Counting the bound states of the Gaussian shell of radius 4

In the continuum in three dimensions, H = −∇² + V(r) (ħ = 1, mass ½), with V(r) = −6e^(−(r − 4)²). For E = 0 and −3, limit the number N(ℓ) of levels below E with angular momentum ℓ, and the total Σ(2ℓ + 1)N(ℓ).

Limits and their constants are rounded outwards to the digits shown (lower ones down, upper ones up), before being turned into whole counts; bounds on q may have an extra margin. The tables' limits and the percentages come from the printed numbers.

In t = ln r, N(ℓ) counts the levels of −d²/dt² − q below −λ², where λ = ℓ + ½ and q = r²(E − V). At E = 0, q = 6r²e^(−(r − 4)²), which peaks at r ≈ 4.2. As q ≤ 101.83 ≤ 10.5², only ℓ ≤ 9 can count (Hardy). Each nodal interval needs its own share of ∫q₊^p dt, where q₊ = max(q, 0) (Bargmann for p = 1, otherwise Glaser–Martin–Grosse–Thirring):
∫q₊ dt ≈ 42.539, times 1/2, gives N ≤ 21.27/λ
∫q₊² dt ≈ 3023.0, times 3/16, gives N ≤ 566.9/λ³
∫q₊⁴ dt ≈ 2.20267×10⁷, times 945/8192, gives N ≤ 2540930/λ⁷
Solvable wells in t, with y ∝ r^b, give both limits. Pöschl and Teller's c + Ay/(1 + y)² has ⌈(√(A + b²/4) − 2√(λ² − c))/b − ½⌉ levels. A negative count means none. Interval arithmetic proves:
(a) Aimed at ℓ = 6, y = (r/4.2)⁸ allows q ≥ −29.55 + 520y/(1 + y)², so N ≥ ⌈2.393 − √(λ² + 29.55)/4⌉.
(b) Aimed at ℓ = 0, y = (r/4)⁸ allows q ≥ −7.76 + 324y/(1 + y)², so N ≥ ⌈1.804 − √(λ² + 7.76)/4⌉.
(c) Aimed at ℓ = 6, y = (r/4.2)¹² allows q ≤ 24.98 + 356y/(1 + y)², so N ≤ ⌈1.150 − √(λ² − 24.98)/6⌉ for λ² > 24.98.
(d) Aimed at ℓ = 0, y = (r/4.1)⁸ allows q ≤ 0.01 + 440y/(1 + y)², so N ≤ ⌈2.170 − √(λ² − 0.01)/4⌉.
The table has the three integral limits that depend on λ, which are to be rounded down, and the lettered ones, which are to be rounded up. Then come the range that all the limits prove, and the true N from a validated node count.
ℓ | p=1 | p=2 | p=4 | (a) | (b) | (c) | (d) | proved | N
0 | 42.6 | 4540 | 326000000 | 1.02 | 1.09 | none | 2.05 | 2–3 | 2
1 | 14.2 | 168 | 149000 | 0.98 | 1.01 | none | 1.80 | 2 | 2
2 | 8.51 | 36.3 | 4170 | 0.89 | 0.86 | none | 1.55 | 1–2 | 2
3 | 6.08 | 13.3 | 395 | 0.77 | 0.68 | none | 1.30 | 1–2 | 1
4 | 4.73 | 6.23 | 67.9995 | 0.62 | 0.48 | none | 1.05 | 1–2 | 1
5 | 3.87 | 3.41 | 16.7 | 0.45 | 0.26 | 0.77 | 0.80 | 1 | 1
6 | 3.28 | 2.07 | 5.19 | 0.27 | 0.03 | 0.46 | 0.55 | 1 | 1
7 | 2.84 | 1.35 | 1.91 | 0.07 | −0.20 | 0.22 | 0.30 | 1 | 1
8 | 2.51 | 0.93 | 0.80 | −0.13 | −0.44 | 0.01 | 0.05 | 0 | 0
9 | 2.24 | 0.67 | 0.37 | −0.35 | −0.68 | −0.19 | −0.20 | 0 | 0
The total, 73, is bracketed by 2 + 6 + 5 + 7 + 9 + 11 + 13 + 15 = 68 and 3 + 6 + 10 + 14 + 18 + 11 + 13 + 15 = 90. For ℓ ≤ 9, Bargmann alone allows 376, and all the integrals 276. Numerically, as λ rises from ½, N drops at λ ≈ 3.319 and 8.076. These have Σλ ≈ 11.395 and Σλ³ ≈ 563.29, which are 54% and 99% of their Lieb–Thirring limits, 21.27 and 566.9.

At E = −3, q = 6r²e^(−(r − 4)²) − 3r², which peaks at r ≈ 4.1 and vanishes at 3.17 and 4.83. As q ≤ 49.47 ≤ 7.5², only ℓ ≤ 6 can count. The integrals are about 12.389, 469.72 and 846280, so N ≤ 6.195/λ, 88.08/λ³ and 97630/λ⁷.
Morse's c + A(2y − y²) has ⌈(√A − √(λ² − c))/|b| − ½⌉ levels.
(a) Aimed at ℓ = 0, y = (r/4.1)² allows q ≥ −257.44 + 300(2y − y²), so N ≥ ⌈8.160 − √(λ² + 257.44)/2⌉.
(b) Aimed at ℓ = 0, y = (r/4.1)¹² allows q ≤ 200y/(1 + y)², so N ≤ ⌈0.781 − λ/6⌉.
ℓ | p=1 | p=2 | p=4 | (a) | (b) | proved | N
0 | 12.4 | 705 | 12500000 | 0.13 | 0.70 | 1 | 1
1 | 4.13 | 26.1 | 5720 | 0.10 | 0.54 | 1 | 1
2 | 2.48 | 5.64 | 160 | 0.04 | 0.37 | 1 | 1
3 | 1.77 | 2.06 | 15.2 | −0.06 | 0.20 | 0–1 | 1
4 | 1.38 | 0.97 | 2.62 | −0.18 | 0.04 | 0 | 0
5 | 1.13 | 0.53 | 0.65 | −0.33 | −0.13 | 0 | 0
6 | 0.96 | 0.33 | 0.20 | −0.50 | −0.30 | 0 | 0
The total, 16, is bracketed by 1 + 3 + 5 = 9 and 1 + 3 + 5 + 7 = 16.